A lower bound worked in full for MgAlH₂ with Al–H1 at 1.9 Å, (3e, 4o)

The model geometry is planar C2v, with these bond lengths in Å: Mg–Al 2.85; each Al–H 1.61. Angle: H1–Al–H2 114°. From there Al–H1 is set to 1.9 Å, the pieces moving rigidly. H is the Coulomb Hamiltonian of 3 electrons in the 4 natural orbitals of a ²A′ CASSCF/cc-pVDZ solution, with 12 inner orbitals (10 a′, 2 a″) kept full.

Orbitals (Cs labels; main atomic weights; outer means beyond the valence shells):
1 (a′): σ(Al–H1); H1 1s 57%, Al 3p 30%
2 (a′): on Mg; Mg 3s 55%, Mg 3p 27%
3 (a′): σ*(Al–H1); H1 1s 41%, Al 3p 37%
4 (a″): outer

With E_pq = Σ_σ a†_pσ a_qσ, and leaving out the constant energy of the nuclei and inner orbitals, H = Σ h_pq E_pq + ½ Σ (pq|rs)(E_pq E_rs − δ_qr E_ps). The integrals below, rounded to whole millihartrees (mEh), define this finite model, whose lower bounds say nothing about the continuum. Those not related to them by permutation symmetry are zero.
h₁₁ = −1005, h₂₂ = −500, h₃₃ = −548, h₄₄ = −196, h₁₂ = 22, h₁₃ = 87, h₂₃ = −53
(11|11) = 486, (22|22) = 281, (33|33) = 482, (44|44) = 470, (11|22) = 131, (11|33) = 467, (11|44) = 459, (22|33) = 139, (22|44) = 131, (33|44) = 439
(12|12) = 6, (13|13) = 127, (14|14) = 84, (23|23) = 7, (24|24) = 2, (34|34) = 42
(11|12) = −33, (11|13) = −101, (11|23) = 37, (12|13) = 19, (12|22) = 14, (12|23) = −4, (12|33) = −31, (12|44) = −30, (13|22) = 10, (13|23) = −16, (13|33) = −107, (13|44) = −83, (14|24) = −6, (14|34) = −13, (22|23) = −13, (23|33) = 37, (23|44) = 34, (24|34) = 6

Enclose its lowest doublet energy E by a trial state and a certificate short enough to check.

Energy bounds are rounded outwards (lower ones down, upper ones up), and floors on eigenvalues and the certificate's constant are rounded down. Gaps come from the printed energies.

The determinant Φ with occupations |2100⟩ has E₀ = 2h₁₁ + h₂₂ + (11|11) + 2(11|22) − (12|12) = −1768. These orthogonal functions have its spin:
E₃₁²Φ/2, with coupling to Φ (13|13) = 127, lies −2h₁₁ + 2h₃₃ − (11|11) + (33|33) − 2(11|22) + 2(22|33) + (12|12) − (23|23) = 925 above it
E₄₁²Φ/2, with coupling to Φ (14|14) = 84, lies −2h₁₁ + 2h₄₄ − (11|11) + (44|44) − 2(11|22) + 2(22|44) + (12|12) − (24|24) = 1606 above it
E₂₁E₃₁Φ, with coupling to Φ (12|13) = 19
E₃₁E₃₂Φ, with coupling to Φ (13|23) = −16
On Φ and these, H − E₀ has the lower triangle [0; 127, 925; 84, 42, 1606; 19, −29, 6, 772; −16, 24, 0, 4, 956]. The coefficients 1, −0.13, −0.05, −0.03, 0.02 give E ≤ −1768 − 22.2671/1.0207 ≤ −1789.81. Full CI, which is numerically exact, gives E ≤ −1789.926, so the correlation energy E₀ − E is 21.926 mEh.

On 3 electrons, H is a sum over pairs of K = (h + h′)/2 + v, where h and h′ act on the pair's two electrons and v is their repulsion. A doublet has on average 1.5 singlet and 1.5 triplet pairs. Each costs at least K's lowest eigenvalue for its spin (the D condition). The normalized pair 11 has 2×(−1005)/2 + 486 = −519.0, and 12 has (−1005 − 500)/2 + 131 ± 6. Here are K's blocks, as rounded lower triangles, each with a floor on its eigenvalues that was proved by exact elimination.
Singlet 11, 12, 13, 22, 23, 33, 44: [−519.0; −31.1, −615.5; −81.3, 29.5, −182.5; 6.0, 35.4, −5.7, −219.0; 26.9, 49.5, −36.0, −55.9, −378.0; 127.0, −22.6, −89.8, 7.0, 14.8, −66.0; 84.0, −8.5, −18.4, 2.0, 8.5, 42.0, 274.0] ≥ −642.6
Singlet 14, 24, 34: [−57.5; −25.0, −215.0; −52.5, 13.5, 109.0] ≥ −219.0
Triplet 12, 13, 23: [−627.5; −8.5, −436.5; −57.5, −4.0, −392.0] ≥ −641.3
Triplet 14, 24, 34: [−225.5; −13.0, −219.0; −26.5, 1.5, 25.0] ≥ −237.3
So E ≥ −1.5×642.6 − 1.5×641.3 ≥ −1925.9, a gap of 620% of the correlation energy.

Holes give the Q condition. The full shell has the Fock elements F₁₁ = −1005 + 486 + 2×131 − 6 + 2×467 − 127 + 2×459 − 84 = 1378, F₂₂ = −500 + 281 + 2×131 − 6 + 2×139 − 7 + 2×131 − 2 = 568, F₃₃ = −548 + 482 + 2×467 − 127 + 2×139 − 7 + 2×439 − 42 = 1848, F₄₄ = −196 + 470 + 2×459 − 84 + 2×131 − 2 + 2×439 − 42 = 2204, F₁₂ = −97, F₁₃ = −250 and F₂₃ = 88, and the energy tr(h + F) = 3749. Its 5 holes have −F for h and the same repulsion, and form 4 singlet and 6 triplet pairs.
Singlet 11, 12, 13, 22, 23, 33, 44: [−203.0; −12.4, −349.5; −54.4, 34.0, −212.5; 6.0, 54.1, −5.7, −3.0; 26.9, 68.5, −22.8, −49.5, −458.0; 127.0, −22.6, −62.9, 7.0, 21.2, −442.0; 84.0, −8.5, −18.4, 2.0, 8.5, 42.0, −632.0] ≥ −649.9
Singlet 14, 24, 34: [−352.5; −11.8, −560.0; −33.5, 18.0, −532.0] ≥ −568.9
Triplet 12, 13, 23: [−361.5; −4.0, −466.5; −76.5, 9.3, −472.0] ≥ −512.1
Triplet 14, 24, 34: [−520.5; 0.3, −564.0; −7.5, 6.0, −616.0] ≥ −617.3
So E ≥ 3749 − 4×649.9 − 6×617.3 = −2554.4, a gap of 3487%.

Subtracting squares first does better. Let γ_pq = ⟨E_pq⟩ and Γ_pq,rs = Σ_στ ⟨a†_pσ a†_qτ a_sτ a_rσ⟩ = Γ_qp,sr = Γ_rs,pq in a real state, so that ⟨H⟩ = Σ h_pq γ_pq + ½ Σ (pr|qs) Γ_pq,rs. ‖B‖² is ⟨B†B⟩ summed over any spin components, P†_pq = a†_p↑a†_q↓ + a†_q↑a†_p↓ (one term if p = q), and σ_pq = a†_p σ a_q with Pauli's matrices.
s₁ = ‖P†₂₂ + 0.31P†₁₂ + 0.29P†₁₃ − 0.02P†₂₃‖² = 1.3612 − 0.1802γ₁₁ − 1.0965γ₂₂ − 0.0845γ₃₃ − 0.6084γ₁₂ + 0.0124γ₁₃ − 0.1398γ₂₃ + 0.0961Γ₁₂,₁₂ + 0.0961Γ₁₂,₂₁ + 0.0841Γ₁₃,₁₃ + 0.0841Γ₁₃,₃₁ + 0.5Γ₂₂,₂₂ + 0.0004Γ₂₃,₂₃ + 0.0004Γ₂₃,₃₂ + 0.1798Γ₁₂,₁₃ + 0.62Γ₁₂,₂₂ − 0.0124Γ₁₂,₂₃ + 0.1798Γ₁₂,₃₁ − 0.0124Γ₁₂,₃₂ + 0.58Γ₁₃,₂₂ − 0.0116Γ₁₃,₂₃ − 0.0116Γ₁₃,₃₂ − 0.04Γ₂₂,₂₃
s₂ = ‖P†₁₁ + 0.14P†₃₃ + 0.05P†₄₄ + 0.04P†₂₃‖² = 1.0253 − γ₁₁ − 0.0016γ₂₂ − 0.0212γ₃₃ − 0.0025γ₄₄ − 0.0112γ₂₃ + 0.5Γ₁₁,₁₁ + 0.0016Γ₂₃,₂₃ + 0.0016Γ₂₃,₃₂ + 0.0098Γ₃₃,₃₃ + 0.00125Γ₄₄,₄₄ + 0.08Γ₁₁,₂₃ + 0.14Γ₁₁,₃₃ + 0.05Γ₁₁,₄₄ + 0.0112Γ₂₃,₃₃ + 0.004Γ₂₃,₄₄ + 0.007Γ₃₃,₄₄
s₃ = ‖σ₁₁ + 0.91σ₁₃ − 0.13σ₃₁‖² = 3.0507γ₁₁ + 2.4843γ₃₃ + 5.46γ₁₃ − 3Γ₁₁,₁₁ − 1.69Γ₁₃,₁₃ − 0.845Γ₁₃,₃₁ − 4.68Γ₁₁,₁₃ + 0.7098Γ₁₁,₃₃
s₄ = ‖σ₄₄‖² = 3γ₄₄ − 3Γ₄₄,₄₄

In ⟨H⟩ − 131.8s₁ − 485.1s₂ − 41.5s₃ − 142.8s₄, these coefficients change:
constant: −1.3612×131.8 − 1.0253×485.1 ≥ −676.78
γ₁₁: −1005 + 0.1802×131.8 + 485.1 − 3.0507×41.5 ≈ −622.75
γ₂₂: −500 + 1.0965×131.8 + 0.0016×485.1 ≈ −354.71
γ₃₃: −548 + 0.0845×131.8 + 0.0212×485.1 − 2.4843×41.5 ≈ −629.68
γ₄₄: −196 + 0.0025×485.1 − 3×142.8 ≈ −623.19
γ₁₂: 44 + 0.6084×131.8 ≈ 124.19
γ₁₃: 174 − 0.0124×131.8 − 5.46×41.5 ≈ −54.22
γ₂₃: −106 + 0.1398×131.8 + 0.0112×485.1 ≈ −82.14
Γ₁₁,₁₁: 243 − 0.5×485.1 + 3×41.5 = 124.95
Γ₁₂,₁₂: 131 − 0.0961×131.8 ≈ 118.33
Γ₁₂,₂₁: 6 − 0.0961×131.8 ≈ −6.67
Γ₁₃,₁₃: 467 − 0.0841×131.8 + 1.69×41.5 ≈ 526.05
Γ₁₃,₃₁: 127 − 0.0841×131.8 + 0.845×41.5 ≈ 150.98
Γ₂₂,₂₂: 140.5 − 0.5×131.8 = 74.6
Γ₂₃,₂₃: 139 − 0.0004×131.8 − 0.0016×485.1 ≈ 138.17
Γ₂₃,₃₂: 7 − 0.0004×131.8 − 0.0016×485.1 ≈ 6.17
Γ₃₃,₃₃: 241 − 0.0098×485.1 ≈ 236.25
Γ₄₄,₄₄: 235 − 0.00125×485.1 + 3×142.8 ≈ 662.79
Γ₁₁,₁₃: −202 + 4.68×41.5 = −7.78
Γ₁₁,₂₃: 38 − 0.08×485.1 ≈ −0.81
Γ₁₁,₃₃: 127 − 0.14×485.1 − 0.7098×41.5 ≈ 29.63
Γ₁₁,₄₄: 84 − 0.05×485.1 ≈ 59.75
Γ₁₂,₁₃: 74 − 0.1798×131.8 ≈ 50.3
Γ₁₂,₂₂: 28 − 0.62×131.8 ≈ −53.72
Γ₁₂,₂₃: −8 + 0.0124×131.8 ≈ −6.37
Γ₁₂,₃₁: 38 − 0.1798×131.8 ≈ 14.3
Γ₁₂,₃₂: 20 + 0.0124×131.8 ≈ 21.63
Γ₁₃,₂₂: −8 − 0.58×131.8 ≈ −84.44
Γ₁₃,₂₃: −62 + 0.0116×131.8 ≈ −60.47
Γ₁₃,₃₂: −32 + 0.0116×131.8 ≈ −30.47
Γ₂₂,₂₃: −26 + 0.04×131.8 ≈ −20.73
Γ₂₃,₃₃: 74 − 0.0112×485.1 ≈ 68.57
Γ₂₃,₄₄: 12 − 0.004×485.1 ≈ 10.06
Γ₃₃,₄₄: 42 − 0.007×485.1 ≈ 38.6
Sharing each, unrounded, among its equal moments gives new integrals, and a new K.
Singlet 11, 12, 13, 22, 23, 33, 44: [−372.85; −2.76, −377.06; −24.67, 11.77, 50.82; 6.00, 5.92, −59.71, −205.51; −0.57, −5.92, −14.42, −43.70, −347.85; 29.63, −22.63, −170.49, 7.00, 19.44, −157.19; 59.75, −8.49, −18.38, 2.00, 7.11, 38.60, 702.40] ≥ −379.99
Singlet 14, 24, 34: [−79.97; −4.95, −355.95; −109.56, 19.46, −145.43] ≥ −357.85
Triplet 12, 13, 23: [−363.73; −2.54, −251.15; −0.44, 16.05, −360.19] ≥ −363.80
Triplet 14, 24, 34: [−247.97; 7.05, −359.95; −83.56, 7.46, −229.43] ≥ −362.59
So E ≥ −676.78 − 1.5×379.99 − 1.5×363.80 ≥ −1792.47, a gap of 12%, and with the short trial state −1792.47 ≤ E ≤ −1789.81.

What each square buys, with the weights optimized afresh each time:
square | E ≥ with those up to it | E ≥ with all but it
s₁ | −1862.3 | −1853.4
s₂ | −1844.7 | −1861.4
s₃ | −1794.3 | −1842.2
s₄ | −1792.5 | −1794.3

A semidefinite program over all squares of aa, a†a† and a†a (DQG) certifies −1789.973 (a gap of 0.21%, in 0.03 s). Adding T1 and T2′, the sums of two squares of cubic operators whose three-electron terms cancel, gives −1789.927 (exact but for rounding).